Bounds on the lowest ⁴A₂′ and ⁴E′ levels of three electrons on charges 3/2, 1/2, 1/2 and 1/2 (centred triangle, R = 2.5 bohr)

Three electrons move in the continuum around fixed point charges: X(2), X(3) and X(4) form an equilateral triangle, at a distance R from X(1) at its centre, where R = 2.5. In atomic units Ĥ = h₁ + h₂ + h₃ + 1/r₁₂ + 1/r₁₃ + 1/r₂₃, with h = −∇²/2 − (3/2)/r_X(1) − (1/2)/r_X(2) − (1/2)/r_X(3) − (1/2)/r_X(4). Energies omit the Coulomb energy among the centres, 3·(3/4)/2.5 + 3·(1/4)/4.33 ≈ 1.073. The point group is D3h, with X(1) at (0, 0, 0), X(2) at (2.50, 0, 0), X(3) at (−1.25, 2.17, 0) and X(4) at (−1.25, −2.17, 0). In each of the sectors ⁴A₂′ (transforming like y(3x² − y²)) and ⁴E′ (transforming like x), the levels are E₀ ≤ E₁ ≤ …, with each multiplet counted once. Enclose E₀.

Bounds are rounded outwards (lower ones and ρ down, upper ones up). Percentage gaps come from the printed numbers.

The states of h below −0.214 are counted by the eigenvalues above 1 of its Birman–Schwinger kernel. Expanding that in 1540 Sturmians, with a bound on the rest, shows that eigenvalue number 31 is at most 0.945, so there are only 30: 7×a₁′ + 6×e′ + 4×a₂″ + 3×e″ + a₂′. Gaussian orbitals |i⟩ approximate those, and 3×e′ + 3×a₁′ + 2×a₂″ + e″ more allow for correlation. Bounds on their residuals prove h ≥ Σ eᵢ|i⟩⟨i| − 0.214(1 − P), where P projects on all 43. These are the main ones used below, with their radius about the centre of charge, their mean inverse distance from each kind of centre (which shows where they sit) and their e:

orbital | √⟨r²⟩ | ⟨1/r_X(1)⟩ | ⟨1/r_X(2)⟩ | e
1a₁′ | 1.15 | 1.50 | 0.40 | −1.7257
1e′ | 2.67 | 0.47 | 0.43 | −0.8537
2a₁′ | 3.17 | 0.54 | 0.38 | −0.7644
1a₂″ | 2.75 | 0.48 | 0.32 | −0.7319
2e′ | 3.9 | 0.32 | 0.32 | −0.5049
3a₁′ | 4.2 | 0.29 | 0.27 | −0.4551
1e″ | 4.3 | 0.28 | 0.25 | −0.4450
3e′ | 5.5 | 0.26 | 0.23 | −0.4125
4e′ | 7.3 | 0.18 | 0.18 | −0.2818

Without repulsion a configuration has its bare energy, the sum of its e. Bazley's projection restores part of the repulsion: by Cauchy–Schwarz, 1/r₁₂ is at least the operator that is (Q r₁₂ Q)⁻¹ on a set Q of orbital pairs and 0 elsewhere. One use of it is to split Ĥ into pairs, as half the sum of hᵢ + hⱼ + 2/rᵢⱼ. Each term is then above −1.940 (an electron outside P) as a triplet. That gives (3/2)(−1.940) ≥ −2.910 for quartets, whose three pairs are all triplets. With the three projected repulsions kept together, a state with an electron outside P is only known to lie above the other two electrons' bound plus that electron's −0.214. That is a ceiling on the bounds, at −2.206 − 0.214 = −2.420 for quartets. With all pairs in Q, the sectors with the lowest bounds are:

sector | lowest configuration | bare | configurations | E₀ ≥
⁴A₂′ | 1a₁′ (1e′)² | −1.7257 − 0.8537 − 0.8537 = −3.4331 | 1006 | −2.450
⁴E′ | 1a₁′ 1e′ 2a₁′ | −1.7257 − 0.8537 − 0.7644 = −3.3438 | 2094 | −2.438
⁴E″ | 1a₁′ 1e′ 1a₂″ | −1.7257 − 0.8537 − 0.7319 = −3.3113 | 2014 | ceiling
⁴A₂″ | 1a₁′ 2a₁′ 1a₂″ | −1.7257 − 0.7644 − 0.7319 = −3.2220 | 1086 | ceiling
⁴A₁′ | 1a₁′ 1e′ 2e′ | −1.7257 − 0.8537 − 0.5049 = −3.0843 | 1099 | ceiling
⁴A₁″ | 1a₁′ 1e′ 1e″ | −1.7257 − 0.8537 − 0.4450 = −3.0244 | 934 | ceiling

The next bare energies in ⁴A₂′ are 1a₁′ 1e′ 2e′ at −3.0843, 1a₁′ 1e′ 3e′ at −2.9919 and 1a₁′ 1e′ 4e′ at −2.8612. The next bare energies in ⁴E′ are 1a₁′ 1e′ 2e′ at −3.0843, 1a₁′ 1e′ 3a₁′ at −3.0345 and 1a₁′ 2a₁′ 2e′ at −2.9950. With Q limited to pairs of the lowest orbitals (120 s in all), the ceiling and the first two levels' bounds are:

orbitals | ⁴A₂′ ceiling | E₀ ≥ | E₁ ≥ | ⁴E′ ceiling | E₀ ≥ | E₁ ≥
3 | −2.705 | −2.783 | −2.736 | −2.705 | −2.996 | −2.992
4 | −2.672 | −2.736 | −2.728 | −2.672 | −2.903 | −2.736
5 | −2.445 | −2.736 | −2.728 | −2.445 | −2.728 | −2.686
8 | −2.436 | −2.635 | −2.616 | −2.436 | −2.635 | −2.603
13 | −2.431 | −2.499 | −2.489 | −2.431 | −2.598 | −2.518
18 | −2.431 | −2.489 | −2.466 | −2.431 | −2.489 | −2.476
30 | −2.429 | −2.464 | ceiling | −2.429 | −2.453 | ceiling
36 | −2.428 | −2.461 | ceiling | −2.428 | −2.452 | ceiling
43 | −2.420 | −2.450 | ceiling | −2.420 | −2.438 | ceiling

For a normalized ψ of K symmetrized correlated Gaussians, λ = ⟨Ĥ⟩ is an upper bound and r = (Ĥ − λ)ψ is the residual. If λ < ρ ≤ E₁, then (Ĥ − E₀)(Ĥ − ρ) ≥ 0, which gives Temple's E₀ ≥ λ − ‖r‖²/(ρ − λ). Even with half its kinetic energy, h is certified to stay above −3.1. So with T the electrons' kinetic energy and any s > 0, Ĥ + c ≥ (T + s)/2 for c = 9.3 + s/2. Dividing the product by Ĥ + c discounts the residual's short wavelengths, and gives the weighted bound E₀ ≥ λ − μ(ρ + c)/(ρ − λ) for a certified μ ≥ 2⟨r|(T + s)⁻¹|r⟩. Both norms are rounded up far enough to cover the rounding of λ.

⁴A₂′ has ρ = −2.42, s = 2 and c = 10.3:

K | λ | ‖r‖² | μ | Temple's bound | weighted bound | seconds
2 | −2.378 | 1.39 | 0.0939 | no bound | no bound | 0.2
4 | −2.420 | 0.983 | 0.0342 | no bound | no bound | 0.5
8 | −2.435 | 0.662 | 0.0135 | −46.6 | −9.527 | 1.4
16 | −2.4412 | 0.387 | 0.00527 | −20.7 | −4.4001 | 3.8
32 | −2.4435 | 0.198 | 0.00141 | −10.87 | −2.9163 | 13
64 | −2.4441 | 0.112 | 0.000380 | −7.10 | −2.5684 | 40
128 | −2.4442 | 0.0740 | 8.82×10⁻⁵ | −5.51 | −2.4730 | 170

In the last row ρ − λ = 0.0242, so the weighted bound subtracts 8.82×10⁻⁵·7.88/0.0242 ≤ 0.0288.

⁴E′ has ρ = −2.42, s = 2 and c = 10.3:

K | λ | ‖r‖² | μ | Temple's bound | weighted bound | seconds
2 | −2.365 | 1.61 | 0.0889 | no bound | no bound | 0.2
4 | −2.401 | 1.13 | 0.0355 | no bound | no bound | 0.5
8 | −2.417 | 0.740 | 0.0198 | no bound | no bound | 1.2
16 | −2.427 | 0.632 | 0.00969 | −92.8 | −13.336 | 3.9
32 | −2.4314 | 0.348 | 0.00285 | −33.0 | −4.4014 | 15
64 | −2.4326 | 0.191 | 0.000842 | −17.6 | −2.9592 | 44
128 | −2.4330 | 0.111 | 0.000214 | −10.98 | −2.5628 | 160

In the last row ρ − λ = 0.0130, so the weighted bound subtracts 0.000214·7.88/0.0130 ≤ 0.1298.

Here are the lower bounds together. In brackets is each one's gap to the best upper bound, relative to the mean electron repulsion (0.846 for ⁴A₂′, 0.781 for ⁴E′).

method | ⁴A₂′ | ⁴E′
bare | −3.4331 (117%) | −3.3438 (117%)
pairs | −2.910 (55%) | −2.910 (61%)
Bazley, 43 orbitals | −2.450 (0.69%) | −2.438 (0.64%)
Temple | −5.51 (362%) | −10.98 (1094%)
weighted | −2.4730 (3.4%) | −2.5628 (17%)
E₀ ∈ | [−2.450, −2.4442] | [−2.438, −2.4330]

⁴E′ − ⁴A₂′ is in [0.0062, 0.0170], and the first row whose bound on ⁴E′ proves that order is "Bazley, 43 orbitals". The lowest quartet is ⁴A₂′, as the same methods give ⁴E′ ≥ −2.438 and at least −2.420 in every other sector. The last trial functions have these means, which are not bounds (Σ runs over the electrons or their pairs, and equivalent centres are averaged):

state | kinetic energy | r₁₂ | Σ1/rᵢⱼ | Σ1/r_X(1) | Σ1/r_X(2)
⁴A₂′ | 1.604 | 4.22 | 0.846 | 2.113 | 1.150
⁴E′ | 1.684 | 4.69 | 0.781 | 2.193 | 1.072